Sums of squares for a spin-½ chain with XXZ, XX and YY terms

Each site n ∈ ℤ has a spin ½, with Pauli matrices Xₙ, Yₙ, Zₙ, and

H = Σₙ [−XₙXₙ₊₁Zₙ₊₂ − XₙXₙ₊₁ + YₙYₙ₊₁].

Bound the ground-state energy per site, e, by writing H as a constant plus squares.

Bounds are rounded outwards (lower ones down, upper ones up), but values after ≈ are rounded to the nearest. Gaps come from the printed numbers.

Term by term, e ≥ −3. Anticommuting terms do better: (−X₁X₂Z₃ − X₂X₃ + Y₃Y₄)² = 3, so e ≥ −√3 ≥ −1.733.

A square A†A has a nonnegative mean, and a Pauli string's lies in [−1, 1]. Write ≃ for equality once summed over translates.
A = 5 − 3X₂X₃ + 3Y₃Y₄ − 3X₁X₂Z₃ has A†A = 52 − 30X₂X₃ + 30Y₃Y₄ − 30X₁X₂Z₃ ≃ 52 − 30X₁X₂ + 30Y₁Y₂ − 30X₁X₂Z₃.
The summand of H is then ≃ (1/30) A†A − 26/15, so e ≥ −26/15 ≈ −1.7333. That does no better than the anticommuting sets.

Matrix-product states of bond dimension χ give e ≤ −1.559 (χ = 2), −1.574 (χ = 4) and −1.5770 (χ = 8 to 32). The best product state found has −1.1852, which puts the correlation energy at about 0.3918. Gaps to −1.5770 below are fractions of that.

A semidefinite program finds the best squares built from all strings, of limited length, in a window of sites, with leftover terms of H bounded by their size:

most factors | most sites spanned | window | strings | e ≥ | gap | time
1 | 1 | 4 | 13 | −3 | 363% | 0.02 s
1 | 1 | 12 | 37 | −3 | 363% | 0.02 s
2 | 2 | 4 | 40 | −1.676 | 25% | 0.02 s
2 | 2 | 10 | 112 | −1.650 | 19% | 0.1 s
2 | 3 | 6 | 100 | −1.617 | 10% | 0.08 s
3 | 3 | 4 | 112 | −1.636 | 15% | 0.06 s
3 | 3 | 6 | 208 | −1.595 | 4.6% | 0.5 s
2 | 3 | 10 | 184 | −1.605 | 7.1% | 0.4 s
3 | 3 | 8 | 304 | −1.5849 | 2.0% | 3 s
3 | 4 | 6 | 397 | −1.594 | 4.3% | 2 s

So −1.5849 ≤ e ≤ −1.5770. The lower bound comes from the row (3, 3, 8), by a separate certificate that is not printed.

uncertified mean | best row's optimum | trial state
XₙXₙ₊₁Zₙ₊₂ | 0.415 | 0.409
XₙXₙ₊₁ | 0.528 | 0.549
YₙYₙ₊₁ | −0.642 | −0.619